Kambe's coupling scheme for a Heisenberg magnet on a trigonal bipyramid

Site i has spin sᵢ and spin vector Sᵢ (ħ = 1). Find the lowest eigenvalue E₀, and the fields h at which the magnetization jumps when −hΣᵢ Sᵢᶻ is added, for
  (a) H = S₁·S₃ + S₁·S₄ + 3S₁·S₅ + S₂·S₃ + S₂·S₄ + 3S₂·S₅ + 2S₃·S₄ + 3S₃·S₅ + 3S₄·S₅, with all spins 1
  (b) H = 4S₁·S₃ + 4S₁·S₄ + 3S₁·S₅ + 4S₂·S₃ + 4S₂·S₄ + 3S₂·S₅ + 2S₃·S₄ + 3S₃·S₅ + 3S₄·S₅, with all spins 1/2
  (c) H = −2S₁·S₃ − 2S₁·S₄ + 3S₁·S₅ − 2S₂·S₃ − 2S₂·S₄ + 3S₂·S₅ + S₃·S₄ + 3S₃·S₅ + 3S₄·S₅, with spin 1/2 on sites 1 and 2; 1 on sites 3, 4 and 5

(a) Let A = S₁ + S₂, B = S₃ + S₄, C = A + B, S = C + S₅. Then
  H = 2S₃·S₄ + A·B + 3C·S₅ = −(1/2)A² + (1/2)B² − C² + (3/2)S² − 7.
These squares commute, a group of spin p has the square p(p + 1), and only the triangle rule ties their spins. For each spin of each group, keep the least sum of the terms within it, with the spins of its two parts that reach it:
  For A, spin 0 gives 0; 1 gives −1; 2 gives −3
  For B, spin 0 gives 0; 1 gives 1; 2 gives 3
  For C, spin 0 from (0, 0) gives 0; 1 from (2, 1) gives −3 + 1 − 2 = −4; 2 from (2, 0) gives −3 − 6 = −9; 3 from (2, 1) gives −3 + 1 − 12 = −14; 4 from (2, 2) gives −3 + 3 − 20 = −20
  For S, spin 0 from (1, 1) gives −4; 1 from (2, 1) gives −9 + 3 = −6; 2 from (3, 1) gives −14 + 9 = −5; 3 from (4, 1) gives −20 + 18 = −2; 4 from (4, 1) gives −20 + 30 = 10; 5 from (4, 1) gives −20 + 45 = 25

So E₀ = −6 − 7 = −13, at total spin 1. Minimizing each square separately would give −30, 131% too low. The slopes of the lower convex hull of the last line are the fields: the magnetization jumps to 2 at h = 1, to 3 at h = 3, to 4 at h = 12 and to 5 at h = 15.

(b) With the same groups,
  H = 2S₃·S₄ + 4A·B + 3C·S₅ = −2A² − B² + (1/2)C² + (3/2)S² − 21/8.
The least partial sums are
  For A, spin 0 gives 0; 1 gives −4
  For B, spin 0 gives 0; 1 gives −2
  For C, spin 0 from (1, 1) gives −4 − 2 = −6; 1 from (1, 1) gives −4 − 2 + 1 = −5; 2 from (1, 1) gives −4 − 2 + 3 = −3
  For S, spin 1/2 from (0, 1/2) gives −6 + 9/8 = −39/8; 3/2 from (1, 1/2) gives −5 + 45/8 = 5/8; 5/2 from (2, 1/2) gives −3 + 105/8 = 81/8

So E₀ = −39/8 − 21/8 = −15/2, at total spin 1/2. Every square is at its own optimum. The magnetization jumps to 3/2 at h = 11/2 and to 5/2 at h = 19/2.

(c) With the same groups,
  H = S₃·S₄ − 2A·B + 3C·S₅ = A² + (3/2)B² − (5/2)C² + (3/2)S² − 5.
The least partial sums are
  For A, spin 0 gives 0; 1 gives 2
  For B, spin 0 gives 0; 1 gives 3; 2 gives 9
  For C, spin 0 from (0, 0) gives 0; 1 from (1, 0) gives 2 − 5 = −3; 2 from (1, 1) gives 2 + 3 − 15 = −10; 3 from (1, 2) gives 2 + 9 − 30 = −19
  For S, spin 0 from (1, 1) gives −3; 1 from (2, 1) gives −10 + 3 = −7; 2 from (3, 1) gives −19 + 9 = −10; 3 from (3, 1) gives −19 + 18 = −1; 4 from (3, 1) gives −19 + 30 = 11

So E₀ = −10 − 5 = −15, at total spin 2. Minimizing each square separately would give −35, 133% too low. The magnetization jumps to 3 at h = 9 and to 4 at h = 12.